15 repelling beads joined by 18 springs into two beads bridged by strands of 2, 3, 3, 5 and 5 springs

Classical beads a to o move in three dimensions. Each of the springs ab, ak, bc, cd, cg, ci, co, de, ef, eh, ej, el, fg, hi, jk, lm, mn, no has the energy r²/2, and each of the 105 pairs of beads adds 1/r, r being their distance. Springs can cross. Enclose the lowest energy E₀.

Bounds are rounded outwards (lower ones down, upper ones up), the best c down, and energies in other dimensions up. Unless stated otherwise, gaps come from the printed bounds.

For any w > 0, 1/r ≥ m(w) − wr²/2 with m = (3/2)w^(1/3), and equality at w = 1/r³. Giving each pair a weight w leaves Σ m(w) plus a quadratic form in the positions, with the matrix Ω = L − L(w), where L is the springs' graph Laplacian and L(w) that of the weights. So Ω ⪰ 0 proves E₀ ≥ Σ m(w).

Equal weights. The degrees are 2, 2, 5, 2, 5, 2, 2, 2, 2, 2, 2, 2, 2, 2, 2, and det(λ − L) = λ(λ − 1)(λ − 3)(λ² − 3λ + 1)(λ² − 5λ + 5)(λ⁴ − 11λ³ + 36λ² − 43λ + 15)(λ⁴ − 13λ³ + 56λ² − 93λ + 47). Its lowest nonzero root, 0.382, must cover the eigenvalue 15w of L(w), so w = 0.02546 (rounded down) and E₀ ≥ 46.33.

Paths. There are 18, 33, 36, 16, 2 pairs at graph distances D = 1, 2, 3, 4, 5. Try w = c/D³. By Cauchy–Schwarz a pair's r² is at most D times the sum of r² along a shortest path, so it loads each spring there by c/D², shared equally among such paths. The loads, divided by c, are
bc co ej el: 1 + 5/4 + 9/9 + 6/16 + 1/25 = 3.665
cd de: 1 + 5/4 + 6/9 + 2/16 = 3.0417
cg ci ef eh: 1 + 5/4 + 5/9 + 2/16 = 2.9306
ab jk lm no: 1 + 2/4 + 6/9 + 4/16 + 1/25 = 2.4567
fg hi: 1 + 2/4 + 5/9 + 2/16 = 2.1806
ak mn: 1 + 2/4 + 3/9 + 4/16 + 1/25 = 2.1233
Loads up to 1 keep Ω ⪰ 0, so c ≈ 0.2729. The unrounded c gives m ≈ 0.97290, 0.48645, 0.32430, 0.24322, 0.19458 and E₀ ≥ 49.52. Testing Ω directly allows c = 0.3941, for 55.97.

Free weights. E is convex in the Gram matrix of the beads, so its minimum in 14 dimensions is easy to find, and its unrounded distances give the best w, here rounded down.
pairs | D | r | w | m | r in 3D
ab jk lm no | 1 | 1.415 | 0.352 | 1.0591 | 1.43
ak mn | 1 | 1.321 | 0.433 | 1.1348 | 1.35
bc co ej el | 1 | 1.774 | 0.179 | 0.8454 | 1.79
cd de | 1 | 1.352 | 0.404 | 1.1089 | 1.18
cg ci ef eh | 1 | 1.541 | 0.273 | 0.9731 | 1.57
fg hi | 1 | 1.300 | 0.455 | 1.1537 | 1.35
ac cn ek em | 2 | 2.981 | 0.0377 | 0.5030 | 3.00
aj bk ln mo | 2 | 2.392 | 0.073 | 0.6269 | 2.45
bd dj dl do | 2 | 2.346 | 0.0774 | 0.6393 | 2.30
bg bi fj fl go hj hl io | 2 | 2.666 | 0.0527 | 0.5624 | 2.44
bo jl | 2 | 3.141 | 0.0322 | 0.4772 | 3.53
ce | 2 | 2.195 | 0.0945 | 0.6832 | 2.36
cf ch eg ei | 2 | 2.286 | 0.0836 | 0.6559 | 2.38
df dg dh di | 2 | 1.988 | 0.127 | 0.7540 | 1.63
fh gi | 2 | 2.290 | 0.0832 | 0.6548 | 2.97
ad dk dm dn | 3 | 3.082 | 0.0341 | 0.4864 | 3.04
ae ck cm en | 3 | 3.433 | 0.0247 | 0.4368 | 3.49
ag ai fk fm gn hk hm in | 3 | 3.615 | 0.0211 | 0.4145 | 3.31
ao bn jm kl | 3 | 4.323 | 0.0123 | 0.3463 | 4.79
be cj cl eo | 3 | 3.054 | 0.0351 | 0.4911 | 3.19
bf bh fo gj gl ho ij il | 3 | 3.281 | 0.0283 | 0.4571 | 3.15
bj lo | 3 | 2.814 | 0.0448 | 0.5327 | 2.94
fi gh | 3 | 2.633 | 0.0547 | 0.5694 | 3.26
af ah fn gk gm hn ik im | 4 | 3.845 | 0.0175 | 0.3894 | 3.57
al bm jn ko | 4 | 4.733 | 0.00943 | 0.3169 | 5.19
an km | 4 | 5.310 | 0.00667 | 0.2824 | 5.92
bl jo | 4 | 4.218 | 0.0133 | 0.3554 | 4.60
am kn | 5 | 5.472 | 0.0061 | 0.2741 | 6.07
Ω has the diagonal 0.934, 1.009, 3.235, 0.238, 3.235, 0.684, 0.684, 0.684, 0.684, 1.009, 0.934, 1.009, 0.934, 0.934, 1.009, and exact elimination finds only the positive pivots 0.934, 0.560, 2.11, 0.121, 0.522, 0.484, 0.007, 0.452, 0.004, 0.511, 0.003, 0.171, 0.01, 0.01. So E₀ ≥ 60.89. Weights of 14 digits (0.04 s) give 60.92, and with the best of 150 descents in 3D,
60.92 ≤ E₀ ≤ 61.41.

Relative to the upper bound, the gap is 25% with equal weights, 19% with paths, 8.9% with the best c and 0.80% with free weights. The relaxed optimum spans 5 dimensions (numerically), with Σx² = 38.1, 13.8, 10.5, 5.25, 0.855 along its principal axes. The trial has Σx² = 47.5, 15.1, 8.80. Of the gap, from unrounded values, 1.3% is the quadratic form Ω, and the tangents lose 98.7%, led by the rows of df (23.8%), fh (20.5%) and fi (11.8%). The best energies found in 1D (97.56) and in 2D (64.16) obey the same bound.